The number of promoted electrons in GeF₂ from density matrices under an energy cap

GeF₂ lies in the yz plane, with z pointing from Ge along the bisector of its two equal bonds. It has Ge–F = 1.76 Å and ∠FGeF = 97°. Ĥ is the Coulomb Hamiltonian of 10 electrons (40 more are frozen) in 8 orbitals: 11a₁² 4b₁² 2a₂² 7b₂² 12a₁² of Hartree–Fock (RHF) in cc-pVDZ, and the 3 virtual combinations closest to the STO-3G space. Its rounded integrals define a finite-basis problem, not the continuum one. Energies are in mEh, with totals counted from E(RHF) = −2274.289 Eh. The Fock levels are 11a₁ −640 (93% on F), 4b₁ −631 (91% on F), 2a₂ −607 (100% on F), 7b₂ −597 (100% on F), 12a₁ −433 (75% on Ge), 5b₁ 89 (91% on Ge), 8b₂ 285 (82% on Ge) and 13a₁ 342 (75% on Ge). Percentages are uncertified weights of orbitals on sets of like atoms and, below, of vectors in excitations i → a of the RHF determinant (only the largest are listed).

ψ is the lowest of 318 ¹A₁ states (in C₂v), and A is the number of promoted electrons, the total occupation of the orbitals that RHF leaves empty. Operators are projected on these states. Enclose ⟨A⟩ in ψ by semidefinite programs over the 319 elements of the one- and two-electron density matrices, given the electron number N, the spin S and an upper bound U on the energy. Bounds are rounded outwards. Widths are taken from the printed bounds; other table entries, intermediate steps and diagnostics use unrounded values.

The one-electron matrix of A has the rounded eigenvalues 0 (×5), 1 (×3). Filling the unrounded ones from either end with 5 pairs gives A₋ = 0 ≤ A ≤ A₊ = 6. Every state has ⟨O†O⟩ ≥ 0 for O ~ aa (D), a†a† (Q) and a†a (G), and ⟨O†O + OO†⟩ ≥ 0 for aaa (T1) and a†aa (T2). For O ~ a†a that keep its spin and spatial symmetry, the eigenstate ψ also obeys 5 Brillouin equations ⟨[Ĥ, O]⟩ = 0 (B) and, being the lowest, stability, ⟨[O†, [Ĥ, O]]⟩ ≥ 0 (St). So ⟨A⟩ lies between the extremes of A over all density matrices that pass these tests and have ⟨Ĥ⟩ ≤ U; no gap is needed. With U = −26.09, from full CI, verified dual solutions give these intervals, whose widths are in units of 0.0595, the distance from RHF's 0 to the uncertified true 0.0595:
conditions | largest block | seconds | energy ≥ | ⟨A⟩ | width
D and occupations ≤ 2 | 13 | 0.18 | −8148 | [A₋, 6.00] | 100
DQ | 13 | 0.24 | −105 | [0.00, 1.24] | 21
DQG | 18 | 0.52 | −28.9 | [0.031, 0.121] | 1.5
DQG + B | 18 | 0.56 | −28.9 | [0.031, 0.120] | 1.5
DQG + T1 + T2 | 132 | 18 | −26.186 | [0.052, 0.068] | 0.27
DQG + T1 + T2 + B | 132 | 18 | −26.186 | [0.052, 0.068] | 0.27

B removes under 3% of the DQG width. It cannot raise the energy bound, since the relaxed set is closed under orbital rotations. T1 and T2 take the distance from that bound to U from 2.81 to 0.096, for which a square-root law predicts a width of 0.09×√(0.096/2.81) ≈ 0.017; it is 0.016. Keeping occupations between 0 and 2, DQG + B gives [0.02, 0.15] without D, [0.01, 0.29] without Q and [0.00, 1.20] without G.

On states of this N and S, with the squares O†O sorted by O's spin, the DQG certificates read, with rounded multipliers, A − 0.031 ⪰ 0.00535(U − Ĥ) + squares, whose mean in ψ includes 42% from singlet G, 27% from singlet Q and 18% from triplet G; and 0.121 − A ⪰ 0.0109(U − Ĥ) + squares, whose mean in ψ includes 48% from singlet G, 26% from singlet Q and 12% from triplet G. DQG's extreme one-electron density matrices (uncertified) differ most in:
element | of A | at the minimum | in ψ | at the maximum
4b₁–5b₁ | 0 | 0.035 | 0.059 | 0.095
12a₁ | 0 | 1.983 | 1.960 | 1.925
5b₁ | 1 | 0.014 | 0.032 | 0.070
12a₁–13a₁ | 0 | 0.020 | 0.039 | 0.063
The minimum has |⟨[Ĥ, O]⟩| = 13 for the rotation of 4b₁ into 5b₁, and a violated doublet T2 condition, led by a†(13a₁) a(8b₂) a(12a₁). The maximum has |⟨[Ĥ, O]⟩| = 17 for the rotation of 4b₁ into 5b₁, and a violated doublet T2 condition, led by a†(13a₁) a(8b₂) a(12a₁).

Looser caps give these intervals, beside the extremes over genuine states under the same cap:
cap U | all ¹A₁ states (uncertified) | DQG | DQG + B | DQG + B + St
none | – | [A₋, A₊] | [A₋, 6.00] | [A₋, 4.87]
0 (RHF) | [0.00, 0.26] | [A₋, 0.30] | [A₋, 0.29] | [A₋, 0.29]
−25.1 (CISD) | [0.038, 0.087] | [0.02, 0.14] | [0.02, 0.13] | [0.02, 0.13]
−26.09 (full CI) | [0.0577, 0.0613] | [0.031, 0.121] | [0.031, 0.120] | [0.031, 0.120]

With no cap, B and St leave 81% of DQG's interval, and B alone 100%. Every other configuration has A ≥ 1, so the RHF determinant has a weight of at least 0.932 in ψ.